Ising model on the strained kagome lattice, with J₁, J₂, J₃ and J₄

The infinite strained kagome lattice has sites (1,−1), (1,1) of type A and (2,0) of type B, repeated with periods (4,0) and (2,2), with metric R² = x² + 4y². Each site has a spin σ = ±1, and H = Σ J σᵢσⱼ, counting each pair once, with couplings labelled by symmetry class.

class | R² | example | pairs per site
1 | 4 | (−1,1) to (1,1), A–A | 2/3
2 | 5 | (1,1) to (2,0), A–B | 4/3
3 | 13 | (1,1) to (−2,0), A–B | 4/3
4 | 16 | (1,−1) to (1,1), A–A, no site at its midpoint | 2/3

Bound the ground-state energy per site, E₀, for (J₁, J₂, J₃, J₄) = (6, 1, −4, 2), (3, −1, 1, −1), (6, 1, −1, −2) and (−20, −7, 2, 8).

With spatial averages C = ⟨σᵢσⱼ⟩, the energy per site is E = (2/3)J₁C₁ + (4/3)J₂C₂ + (4/3)J₃C₃ + (2/3)J₄C₄. An inequality that holds in every state of a small cluster can be averaged over all the cluster's symmetry images. That makes it a linear constraint on these moments in any configuration, periodic or not. Below, a, b, c, … are the values on a cluster's sites, in order, and brackets give the classes of their pairs. Each step adds a constraint that the last optimum violates, and minimizes E again. The steps were picked from a wider search, with the final certificate known.

For (6, 1, −4, 2), E = 4C₁ + (4/3)C₂ − (16/3)C₃ + (4/3)C₄. Term by term, E ≥ −12 at the moments (C₁, C₂, C₃, C₄) = (−1, −1, 1, −1).
On the triangle a (1,−1), b (−2,0), c (1,1) [ab, bc in class 3; ac in 4], ⟨(a−b+c)²⟩ = 3 − 4C₃ + 2C₄ ≥ 1, as the sum is odd, so L₁ = 1 − 2C₃ + C₄ ≥ 0. It was −2 at the last optimum; now linear programming gives E ≥ −28/3 at (−1, −1, 1, 1).
On the triangle a (−1,1), b (1,1), c (0,2) [ab in 1; ac, bc in 2], (a+b+c)² ≥ 1 gives L₂ = 1 + C₁ + 2C₂ ≥ 0. It was −2; now E ≥ −8 at (−1, 0, 1, 1).
On (2,0), (−1,1), (1,1) [bc in 1; ac in 2; ab in 3], (b+c−a)² ≥ 1 gives L₃ = 1 + C₁ − C₂ − C₃ ≥ 0. It was −1; now E ≥ −52/9 at (−1/3, −1/3, 1, 1).
The certificate is E + 52/9 = (4/3)L₁ + (16/9)L₂ + (20/9)L₃ + (4/9)(1 − C₃), in which no term is negative. From above, a search of periodic cells suggests σ = −1 only where x ≡ 0 mod 3 (9-site cell). Per cell 4 of 6, 8 of 12, 0 of 12 and 0 of 6 pairs are antiparallel, which matches the optimum, so E₀ = −52/9.
Relative to the ordering energy (a uniformly random configuration’s energy minus this one’s), 52/9, the gap went 108%, 62%, 38%, 0, and dropping one constraint reopens it to 46% (L₁), 62% (L₂) or 38% (L₃). For general couplings the multipliers are 2J₄/3 on L₁, (2J₁ + 4J₂)/9 on L₂, (4J₁ − 4J₂)/9 on L₃ and (4J₂ − 4J₁ − 12J₃ − 12J₄)/9 on (1 − C₃). Varying J₃ alone, the proof holds for J₃ ≤ −11/3. Above −11/3 the structure is beaten by σ = −1 only where x − y ≡ 0 mod 4 (3-site cell), with moments (−1, 0, 0, −1).

For (3, −1, 1, −1), E = 2C₁ − (4/3)C₂ + (4/3)C₃ − (2/3)C₄. With L₁ to L₃, E ≥ −16/3 at (−1, 1, −1, 1).
On the sites of L₂, (a+b−c)² ≥ 1 gives L₄ = 1 + C₁ − 2C₂ ≥ 0. It was −2; now E ≥ −4 at (−1, 0, −1, 1).
On the sites of L₃, (a+b+c)² ≥ 1 gives L₅ = 1 + C₁ + C₂ + C₃ ≥ 0. It was −1; now E ≥ −28/9 at (−1/3, 1/3, −1, 1).
The certificate is E + 28/9 = (10/9)L₄ + (8/9)L₅ + (4/9)(1 + C₃) + (2/3)(1 − C₄). Take σ = +1 only where x ≡ 0, 1, 2 mod 6 (9-site cell). Per cell 4 of 6, 4 of 12, 12 of 12 and 0 of 6 pairs are antiparallel, which matches the optimum, so E₀ = −28/9.
Relative to the ordering energy, 28/9, the gap went 71%, 29%, 0, and dropping one constraint reopens it to 71% (L₄) or 29% (L₅). As C₂ = 1/3 − (1/3)L₄ + (1/3)L₅ − (1/3)(1 + C₃), any configuration within ε of E₀ has 1/3 − (3/4)ε ≤ C₂ ≤ 1/3 + (3/8)ε.

For (6, 1, −1, −2), E = 4C₁ + (4/3)C₂ − (4/3)C₃ − (4/3)C₄. With L₁ to L₅, E ≥ −16/3 at (−1, 0, 0, 1).
The certificate is E + 16/3 = (4/3)L₂ + (4/3)L₃ + (4/3)(1 + C₁) + (4/3)(1 − C₄). Take σ = −1 only where x ≡ 1 mod 4 (6-site cell). Per cell 4 of 4, 4 of 8, 4 of 8 and 0 of 4 pairs are antiparallel, which matches the optimum, so E₀ = −16/3.
Relative to the ordering energy, 16/3, dropping one constraint reopens the gap to 50% (L₂) or 25% (L₃). In this structure (0,2) and (2,0) and their periodic copies can each change at no cost, and no two share a term, so the residual entropy is at least (1/3) ln 2 per site.

For (−20, −7, 2, 8), E = −(40/3)C₁ − (28/3)C₂ + (8/3)C₃ + (16/3)C₄. With L₁ to L₅, E ≥ −92/3 at (1, 1, −1, −1).
On the sites of L₃, (a+b−c)² ≥ 1 gives L₆ = 1 − C₁ − C₂ + C₃ ≥ 0. It was −2; now E ≥ −56/3 at (1, 0, 0, −1).
The certificate is E + 56/3 = (10/3)L₁ + (28/3)L₆ + 4(1 − C₁) + 2(1 + C₄). Take σ = −1 only where y ≡ 1 mod 4 (6-site cell). Per cell 0 of 4, 4 of 8, 4 of 8 and 4 of 4 pairs are antiparallel, which matches the optimum, so E₀ = −56/3.
Relative to the ordering energy, 56/3, the gap went 64%, 0, and dropping one constraint reopens it to 36% (L₁) or 64% (L₆). For general couplings the multipliers are (−2J₂ − 2J₃)/3 on L₁, −4J₂/3 on L₆, (4J₂ − 2J₁)/3 on (1 − C₁) and (2J₂ + 2J₃ + 2J₄)/3 on (1 + C₄). Varying J₄ alone, the proof holds for J₄ ≥ 5. Below 5 the structure is beaten by σ = +1 everywhere, with moments (1, 1, 1, 1).

The searches whose results were kept took 0.2 s.